Gap of an XYZ ferromagnet at its factorizing field on the triangular lattice

Spins ½ sit on the triangular lattice (each site has 6 neighbours). H sums a term h over the bonds: P + 2Q, where P projects on |↑↑⟩ − 2|↓↓⟩ and Q on the singlet. Bound the least nonzero level Δ in the limit of large tori.

All bounds are rounded outwards (lower ones down, upper ones up). The percentage width comes from the printed bounds.

In Pauli matrices, h = 3/4 − (7/10)XX′ − (3/10)YY′ − (1/4)ZZ′ − (3/20)(Z + Z′). The two uniform products of |↑⟩ ± (√2/2)|↓⟩ have zero energy, and overlap by 1/3 per site.

Upper bounds. Call one ground state's spin 0 and the orthogonal spin 1. Then h gives 01 the energy 7/5 and 11 the energy 1/5, with amplitude −3/5 for 01 ↔ 10 and −√2/5 for 01 ↔ 11. Waves of a few flips become orthogonal to both ground states on large tori. One flip spread evenly over all sites costs 6 × 4/5 = 24/5. The normalized uniform waves of one flip and two on bonds have the matrix [[24/5,−2√6/5], [−2√6/5,59/5]], whose lowest level gives Δ ≤ 4.67. Bloch waves of all configurations within 1, 2 moves of one flip (4, 21 per cell, 0.04 s) give 4.67, 4.65, and 97.3% of the best one's weight is on single flips. Allowing up to 5 moves gains nothing in the first 3 digits.

Lower bounds come from H² ≥ γH. In H², products of disjoint bonds are ≥ 0, and adjacent ones obey {h,h′} ≥ −c(h + h′), with c set by the worse parity sector of three spins:
on ↓↑↑, ↑↓↑, ↑↑↓, ↓↓↓: h + h′ = [[6,−5,0,−2], [−5,10,−5,0], [0,−5,6,−2], [−2,0,−2,8]]/5, {h,h′} = [[10,−30,29,−18], [−30,50,−30,20], [29,−30,10,−18], [−18,20,−18,32]]/25, c = 19/30
Also h ≤ h² ≤ 2h. So each bond is left with γ = 1 − 10 × 19/30 ≈ −5.3, which proves nothing.

Knabe's argument squares the star of bonds at each site, which counts each adjacent pair once and each h² twice. The star of 6 has gap ≥ 1.02. Then each bond is left with γ = 1.02 + 1.02 − 2, and Δ ≥ 1/25.
The triangles of bonds have gap 7/5. Square each instead, correct the count of h², and pay c for the adjacent pairs left over. Then each bond is left with γ = 2 × 7/5 − 2 − 6 × 19/30 ≈ −3.0, which proves nothing.

A semidefinite program instead splits H² − γH, sharing out its nearby products and each P and Q among clusters so that every cluster's operator is ≥ 0:
clusters added | shapes so far | unknown weights | Δ ≥ | seconds
three connected sites | 3 | 6 | 0.232 | 0.03
a site with its neighbours and all their mutual bonds | 4 | 19 | 3.96 | 0.2
all connected sets of 4 | 11 | 71 | 3.96 | 0.2
all connected sets of 5 | 33 | 377 | 4.30 | 0.9
Without the products of disjoint bonds, the last row would give 1.69.

So 4.30 ≤ Δ ≤ 4.65, a width of 7.5% of the upper bound.